Gap at charge neutrality of a Dirac cone in an oblique superlattice with plane group p1

In the infinite plane, H = σ·p + U + mσz with p = −i∇ and

U = −0.1 C₃
m = 0.1 + 0.2 C₁ + 0.2 C₂
C₁ = cos x
C₂ = cos y
C₃ = sin(x − y)

The coordinates are the phases of the reciprocal basis vectors b₁ and b₂, the second anticlockwise of the first, and energies are in units of ħ|b₁| times the cone's velocity. Reciprocal vectors G = (h, j) have integer entries, and |G|² = h² + 0.5hj + 2j². Number the bands in order as …, −1, 1, …, continuing from the bare cones. Bound Δ = min E₁(k) − max E₋₁(k). Γ is the point k = 0.

Bounds, including those on ‖W‖ and |k| below, are rounded outwards (lower ones down, upper ones up). Percentages and bounds on Δ come from the printed numbers.

Subdivision bounds the two entries of W = U + mσz: −0.35 ≤ 0.1 + 0.2 C₁ + 0.2 C₂ − 0.1 C₃ ≤ 0.55 and −0.55 ≤ −0.1 − 0.2 C₁ − 0.2 C₂ − 0.1 C₃ ≤ 0.35. So ‖W‖ ≤ 0.55.

H has no lowest level, so a truncated matrix A gives no bound by itself. In the window |E| < 0.86, and for |k| ≤ 0.804, an omitted wave keeps a margin d = |G| − 0.804 − 0.55 − 0.86. If every d is positive, the omitted block of H − E has an inverse between ±1/d, even while W is being switched on. So by the Schur complement, with N states kept, bands −1 and 1 lie between levels N/2 and N/2 + 1 of A − R and the same levels of A + R, where R = Σ W|p⟩⟨p|W/d over the omitted states. A bound counts only if it falls inside the window. Where a coarse search puts the edges:

states | least d | E₋₁ at (0, 0), in A | certified | E₁ at (0, 0), in A | certified
22 | (√5 − 0.804) − 1.41 ≈ 0.02 | −0.0940 | [−0.0964, −0.0916] | 0.0940 | [0.0916, 0.0964]
46 | (√10 − 0.804) − 1.41 ≈ 0.95 | −0.09400 | [−0.09401, −0.09399] | 0.09400 | [0.09399, 0.09401]

The zone is a polygon with corners (19/31, −14/31), (12/31, 14/31), (12/31, −17/31), (−12/31, 17/31), (−12/31, −14/31) and (−19/31, 14/31).

k | bare cones | E₋₁ | E₁
(0, 0) | 0, 0 | [−0.095, −0.093] | [0.093, 0.095]
(1/2, 0) | −0.50, 0.50 | [−0.415, −0.414] | [0.414, 0.415]
(0, 1/2) | −0.71, 0.71 | [−0.619, −0.617] | [0.617, 0.619]
(1/2, −1/2) | −0.79, 0.79 | [−0.748, −0.745] | [0.745, 0.748]
(19/31, −14/31) | −0.80, 0.80 | [−0.714, −0.711] | [0.711, 0.714]
(12/31, 14/31) | −0.80, 0.80 | [−0.709, −0.708] | [0.708, 0.709]

A is affine in k. On a triangle, the top Ritz value of A + R in the centre's states up to band −1 is convex, and so greatest at a corner. Six triangles give E₋₁ ≤ 0.118:

corners | top Ritz value there
(0, 0), (−12/31, −14/31), (−19/31, 14/31) | −0.024, −0.406, −0.406
(0, 0), (−12/31, 17/31), (−19/31, 14/31) | −0.014, −0.700, −0.678
(19/31, −14/31), (−12/31, −14/31), (0, 0) | −0.588, −0.543, −0.020
(19/31, −14/31), (−12/31, 17/31), (0, 0) | −0.127, −0.151, −0.067
(19/31, −14/31), (12/31, −17/31), (−12/31, −14/31) | −0.646, −0.690, −0.468
(19/31, −14/31), (12/31, 14/31), (−12/31, 17/31) | 0.118, −0.647, −0.344

For E₁, add to A − R a large multiple of the projector on the centre's states up to band −1. By its rank, the least eigenvalue is still at most the level that bounds E₁. That is concave, and so least at a corner. Six triangles give E₁ ≥ −0.126:

corners | least eigenvalue there
(0, 0), (−12/31, −14/31), (−19/31, 14/31) | 0.024, 0.400, 0.400
(0, 0), (−12/31, 17/31), (−19/31, 14/31) | 0.013, 0.699, 0.677
(19/31, −14/31), (−12/31, −14/31), (0, 0) | 0.585, 0.540, 0.019
(19/31, −14/31), (−12/31, 17/31), (0, 0) | 0.119, 0.142, 0.067
(19/31, −14/31), (12/31, −17/31), (−12/31, −14/31) | 0.644, 0.690, 0.464
(19/31, −14/31), (12/31, 14/31), (−12/31, 17/31) | −0.126, 0.645, 0.337

Conversely, E₋₁ ≥ −0.094007 at Γ and E₁ ≤ 0.094007 there too, so Δ ≤ 0.188014. The slack is the distance to that, as a share of its size. Now bisect the worst cell repeatedly, each half keeping its parent's bound if that is better.

triangles | max E₋₁ ≤ | min E₁ ≥ | Δ ≥ | slack | time
6 + 6 | 0.118 | −0.126 | −0.244 | 230% | 48 ms
24 + 24 | −0.040 | 0.040 | 0.080 | 57% | 0.2 s
100 + 100 | −0.0931 | 0.0931 | 0.1862 | 0.96% | 1.1 s
400 + 400 | −0.093992 | 0.093992 | 0.187984 | 0.016% | 4.8 s

So 0.187984 ≤ Δ ≤ 0.188014. Discarding the cells whose bounds rule them out puts the maximum within 0.0036 of Γ and the minimum within 0.0036 of Γ, up to symmetry.